Making a bootstrap see the offset charge of a loop of three Josephson junctions

Superconducting islands 1 and 2 and the ground, 0, are joined by the junctions 1–0, 1–2 (flux phase π) and 2–0. A junction of the default area, 1, has capacitance C and Josephson energy 0.5, in units of e²/2C. A further capacitance C joins each of 1–0 and 2–0. H = 4(n − g)ᵀc⁻¹(n − g) + V, where c is the capacitance matrix in units of C, nⱼ = −i ∂/∂φⱼ counts Cooper pairs, with no cut-off, the offset charges are g = (0.1, 0.5), and
  V = −0.5 cos φ₁ − 0.5 cos φ₂ + 0.5 cos(φ₁ − φ₂).
Bound the ground energy E₀.

Bounds, including those on the charging energy, ε and the shift, are rounded outwards (lower ones down, upper ones up). Gaps and percentages come from the printed numbers.

Here c = [3, −1; −1, 3], so the charging energy at g = 0 is 1.5n₁² + n₁n₂ + 1.5n₂². With the offsets it is 1.5n₁² + n₁n₂ + 1.5n₂² − 0.8n₁ − 1.6n₂ + 0.44. With uⱼ = exp(iφⱼ), n − g has the same commutators as n, so squares alone can't prove more than the ground energy at g = 0. But charges are integers, which makes each of these products P nonnegative:
  n₁(n₁ − 1), n₂(n₂ − 1), (n₁ + n₂)(n₁ + n₂ − 1), (n₁ − n₂)(n₁ − n₂ + 1)

Subtracting
  0.9n₂(n₂ − 1) + 0.2(n₁ + n₂)(n₁ + n₂ − 1)
leaves the charging energy 1.3n₁² + 0.6n₁n₂ + 0.4n₂² − 0.6n₁ − 0.5n₂ + 0.44, which is at least 0.2719 for all real n. Its offset can only raise the energy, so E₀ ≥ 0.2719 + min ε, where ε is the local energy of any exp F under 1.3n₁² + 0.6n₁n₂ + 0.4n₂² + V. Take
  F = 0.28 cos φ₁ + 0.52 cos φ₂ − 0.31 cos(φ₁ − φ₂)
  ∂₁F = −0.28 sin φ₁ + 0.31 sin(φ₁ − φ₂)
  ∂₂F = −0.52 sin φ₂ − 0.31 sin(φ₁ − φ₂)
  ε = −0.157895 − 0.11988 cos φ₁ − 0.2052 cos φ₂ + 0.05096 cos 2φ₁ + 0.04368 cos(φ₁ + φ₂) + 0.11532 cos(φ₁ − φ₂) + 0.05408 cos 2φ₂ − 0.0868 cos(2φ₁ − φ₂) − 0.01612 cos(φ₁ − 2φ₂) + 0.052855 cos(2φ₁ − 2φ₂)
A sum of squares proves ε ≥ −0.35, so E₀ ≥ −0.0781. On the charge states (−1, 0), (0, 0), (0, 1), (0, 2), (1, 1),
  H = [2.74, −0.25, 0, 0, 0; −0.25, 0.44, −0.25, 0, 0; 0, −0.25, 0.34, −0.25, −0.25; 0, 0, −0.25, 3.24, 0.25; 0, 0, −0.25, 0.25, 2.04],
and the vector (0.07, 0.78, 1, 0.07, 0.12) gives E₀ ≤ 0.097.

Level L imposes ⟨O†O⟩ ≥ 0 on products of up to L of V's exponentials, or up to L − 1 and one charge, and ⟨O†PO⟩ ≥ 0 on products of up to L − 1. The duals are checked exactly. The gap is the distance to the best upper bound, relative to the shift E₀(g) − E₀(0) ≈ 0.239.

L | free moments | lower bound without P | with P | gap | seconds
1 | 20 | −0.26 | −0.076 | 0.62 | 0.04
2 | 98 | −0.1685 | 0.0699 | 0.0087 | 0.3
3 | 248 | −0.167099 | 0.071967 | 8.8×10⁻⁵ | 7

A trial state with all |nⱼ| ≤ 15 gives E₀ ≤ 0.071988. At g = 0, the last bound without P and a similar trial state put E₀(0) in [−0.167099, −0.167055], so the shift lies in [0.239022, 0.239087]. At level 2 the heaviest term with P is about 0.76 O†PO, with P = n₂(n₂ − 1) and O ≈ 1 − 0.1u₂ − 0.1u₂⁻¹ + 0.1u₁⁻¹ + 0.1u₁u₂⁻¹ + 0.1u₁⁻¹u₂, rounded to tenths and without any smaller terms.

kept at level 2 (selected cases) | lower bound | part of the full gain
no P | −0.1685 | 0%
only ⟨P⟩ ≥ 0 | −0.0029 | 69.5%
only single islands' P | 0.0465 | 90.2%
only P = n₁(n₁ − 1) | −0.1573 | 4.7%
only P = n₂(n₂ − 1) | 0.0381 | 86.7%
only P = (n₁ + n₂)(n₁ + n₂ − 1) | −0.0415 | 53.3%
everything | 0.0699 | 100%

The last optimum without P has ⟨n⟩ = g, and its least ⟨P⟩ is ⟨n₂(n₂ − 1)⟩ = −0.21, which no integer charge allows.

As the first offset varies:

g₁ | E₀, from level 2 and a trial state
0 | [0.0638, 0.0656]
0.2 | [0.0890, 0.0920]
0.3 | [0.1213, 0.1259]
0.4 | [0.1635, 0.1689]